Delsarte–Yudin bounds for 16 pure states on ℂP² with the flat-topped repulsion exp(−(r/0.8)⁸)

N = 16 pure states of a system with 3 levels act as classical particles. Unit vectors x and y have the distance r = √(1 − |⟨x,y⟩|²). The energy E sums exp(−(r/0.8)⁸) over all 120 pairs, and E₀ is its minimum. Particles may coincide.

Bounds are rounded outwards (lower ones down, upper ones up). Gaps and the slack on the trial come from the printed bounds.

Write exp(−(r/0.8)⁸) as f(t), with t = |⟨x,y⟩|². The zonal polynomials of ℂP² are P₁ = (3t − 1)/2, P₂ = (10t² − 8t + 1)/3, P₃ = (35t³ − 45t² + 15t − 1)/4, P₄ = (126t⁴ − 224t³ + 126t² − 24t + 1)/5, P₅ = (462t⁵ − 1050t⁴ + 840t³ − 280t² + 35t − 1)/6, … By the addition theorem, each structure factor S_k = 1 + (1/8) Σ_pairs P_k(t) is a sum of squares. For h = Σ c_k P_k,
E = 128 c₀ − 8 h(1) + Σ_pairs (f − h) + 8 Σ_(k≥1) c_k S_k,
so E₀ ≥ 128 c₀ − 8 h(1) if h ≤ f and c₁, c₂, … ≥ 0. Numerically f = 0.363 + 0.977 P₁ + 0.00161 P₂ − 0.579 P₃ + 0.123 P₄ + 0.221 P₅ − 0.0935 P₆ + … The negative P₃ term rules out h = f.

Linear programs find h, and interval arithmetic proves h ≤ f. The dual optimum (uncertified) gives a particle w partners at each contact point t, and its first negative S_k shows the least degree worth trying next.
degree | t (w) with w ≥ 0.01 | f(t) | lower bound | next S_k ≤ −0.002 (k ≤ 20) | seconds
1 | 0.209 (13.5), 1 (1.5) | 0.097, 1 | 22.580 | – | 0.03

The best of 300 descents puts the particles on 7 sites, to within r = 0.02: 2 sites holding 3 and 5 sites holding 2. Pairs of sites lie at t = 0.185 (×1), 0.209 (×8), 0.211 (×2), 0.239 (×3), 0.240 (×3), 0.242 (×2), 0.243 (×2). Its S_k start 0.036, 1.2, 4.0, 1.6, 2.1, 3.0. Its verified energy gives 22.580 ≤ E₀ ≤ 23.015. Random positions average 43.54, so the correlation energy (the amount that the upper bound saves) is 20.53. Relative to the correlation energy, the gap is 2.1% at degree 1.

A short certificate is exactly
h = 0.2388 + 0.761 P₁,
with h ≤ f proved on 10 subintervals. It has h(1) = 0.9998 against f(1) = 1, so E₀ ≥ 22.568. Its slack on the trial is 0.447. From unrounded values, S₁ supplies 49.2% of that. The table shares out the rest, assigning the trial's pairs to the nearest local minimum of f − h.
t | P₁ | f | h | pairs | share of slack
0.209 | −0.187 | 0.0970 | 0.0969 | 109 | 50.3%
1 | 1 | 1.0000 | 0.9998 | 11 | 0.5%

The same h gives E₀ ≥ 0.1194N² − 0.4999N for every N.
N | lower | trial's sites × occupancy | upper
14 | 16.403 | 2×3 + 4×2 | 16.876
15 | 19.366 | 1×3 + 6×2 | 19.677
16 | 22.568 | 2×3 + 5×2 | 23.015
17 | 26.008 | 5×3 + 1×2 | 26.324
18 | 29.687 | 4×3 + 3×2 | 30.172

Must particles come close? If all pairs have r ≥ r₀, h ≤ f is only needed there, and degree 20 gives E ≥ 22.615 for r₀ = 0.05, E ≥ 22.719 for r₀ = 0.1 and E ≥ 23.143 for r₀ = 0.2. The last exceeds the upper bound, so every ground state has a pair with r < 0.2.